Grand potential of free fermions on a two-dimensional net with coordination 4 and 5 at T = 1/2

The infinite net has sites A, B and C in each cell (r₁,r₂). The bonds are A–A(0,1), A–B, A–B(1,0), A–C(0,−1), B–B(0,1), B–C, C–C(0,1) and their translates, where a bare letter means cell 0. Spinless fermions hop with the one-particle matrix h, whose elements are −1 on every bond, with site energies 1 on A, B and −1 on C measured from the chemical potential. With Boltzmann's constant 1, bound W = 1/6 − T ln 2 − Ω, where Ω is the grand potential per site.

Bounds are rounded outwards (lower ones down, upper ones up), and the gaps between them come from the printed numbers.

Over h's eigenvalues ε, Ω = ⟨ε⟩/2 − T⟨ln 2cosh(ε/2T)⟩. So W is the mean of g(x) = (1/2) ln cosh(√x) over the spectrum of x = h². As a sum of T ln(1 + x/ν²) over Matsubara frequencies ν, g has derivatives of alternating sign. The largest absolute row sum of h is 6, so x ≤ 36.

Summing the squares in a row of hᵏ gives the diagonal of h²ᵏ.
At A and B, h²: 6×1² = 6; h⁴: 6² + 2×3² + 8×2² + 5×1² = 91; h⁶: 17² + 2×16² + 3×14² + 7² + 5×6² + 3×4² + 11×3² + 7×1² = 1772.
At C, h²: 5×1² = 5; h⁴: 5² + 2×3² + 4×2² + 4×1² = 63; h⁶: 2×14² + 2×13² + 9² + 2×6² + 2×4² + 6×3² + 10×1² = 979; h⁸: 63² + 2×52² + 2×39² + 2×26² + 4×24² + 4×10² + 2×8² + 6×6² + 4×5² + 10×4² + 2×2² + 4×1² = 17091.

For k = 0, 1, …, the moments mₖ = ⟨xᵏ⟩ begin 1, 17/3, 245/3, 4523/3, 31431, 2126407/3, 50679647/3, 1257159389/3. The means of (36 − x)xᵏ begin 91/3, 367/3, 4297/3, 22845, 1268141/3, 25871005/3.

A Gauss, Radau or Lobatto rule replaces the spectrum by a few weighted nodes with the same moments up to order K, fixing none, one or both ends of x's range as nodes. The others are the roots of a polynomial that is orthogonal under the weight which vanishes at those ends. The rule integrates a Hermite interpolant of g, whose remainder has one sign, so rules with a node at 0 give lower bounds and the others upper bounds.
K = 1: Lobatto gives (91/108) g(0) + (17/108) g(36), so W ≥ 0.417.
   Gauss gives g(17/3), so W ≤ 0.848.
K = 2: Radau gives (446/735) g(0) + (289/735) g(245/17), so W ≥ 0.610.
   Radau gives 0.9489 g(367/91) + (446/8727) g(36) ≈ 0.63241 + 0.13561, so W ≤ 0.769.
K = 3: Lobatto gives 0.5524 g(0) + 0.4301 g(4297/367) + 0.01752 g(36) ≈ 0 + 0.587 + 0.046, so W ≥ 0.633.
   Gauss, from the roots of 223x² − 4702x + 8433, gives 0.7847 g(1.979) + 0.2153 g(19.11) ≈ 0.303 + 0.396, so W ≤ 0.699.
K = 4: Radau, from the roots of 8433x² − 247423x + 1322128, gives 0.4604 g(0) + 0.4169 g(7.026) + 0.1227 g(22.31) ≈ 0 + 0.409 + 0.247, so W ≥ 0.656.
   Radau, from the roots of 128169x² − 2329843x + 3344068, gives 0.7368 g(1.571) + 0.25610 g(16.607) + 0.007114 g(36) ≈ 0.2353 + 0.4331 + 0.0189, so W ≤ 0.688.
K = 5: Lobatto, from the roots of x² − 25.5546x + 112.461, gives 0.4242 g(0) + 0.4102 g(5.650) + 0.1623 g(19.90) + 0.003297 g(36) ≈ 0 + 0.3471 + 0.3058 + 0.0087, so W ≥ 0.661.
   Gauss, from the roots of 913139x³ − 34482767x² + 305336916x − 290859118, gives 0.6577 g(1.081) + 0.2736 g(11.89) + 0.06870 g(24.80) ≈ 0.153 + 0.377 + 0.147, so W ≤ 0.677.

Gaps are relative to the last row's midpoint, W ≈ 0.671, and some odd K are skipped.
K | W ≥ | W ≤ | gap/W
6 | 0.6674 | 0.6749 | 1.1%
7 | 0.6685 | 0.6723 | 0.57%
8 | 0.6698 | 0.6718 | 0.30%
10 | 0.67045 | 0.67096 | 0.076%
12 | 0.67060 | 0.67074 | 0.021%
14 | 0.670640 | 0.670679 | 0.0058%
16 | 0.670652 | 0.670664 | 0.0018%
18 | 0.6706555 | 0.6706587 | 0.00048%
20 | 0.67065649 | 0.67065741 | 0.00014%
These rules and 20 exact moments took 0.2 s. The high-temperature series begins 17/12 − 245/72 + 4523/270 − 178109/1680 ≈ −91.25, with growing terms. At K = 8, knowing only x ≤ 72 gives W ≤ 0.6721, and having no ceiling W ≤ 0.6723, which multiply the gap by 1.2 and 1.3.

Now reverse the hopping's sign on the C–C(0,1) bonds.
At A and B, h²: 6×1² = 6; h⁴: 6² + 3² + 7×2² + 6×1² = 79; h⁶: 15² + 4×14² + 8² + 7² + 3×6² + 3×4² + 10×3² + 3×2² + 8×1² = 1388.
At C, h²: 5×1² = 5; h⁴: 5² + 2×2² + 6×1² = 39; h⁶: 9² + 2×8² + 2×7² + 4×3² + 6×2² + 12×1² = 379.
The moments become 1, 17/3, 197/3, 3155/3, 60661/3, 1293127/3, …, first differing at m₂. With the same K for both models, it takes K = 4 to prove that this lowers Ω, by W ≥ 0.714 against the old bound, W ≤ 0.688.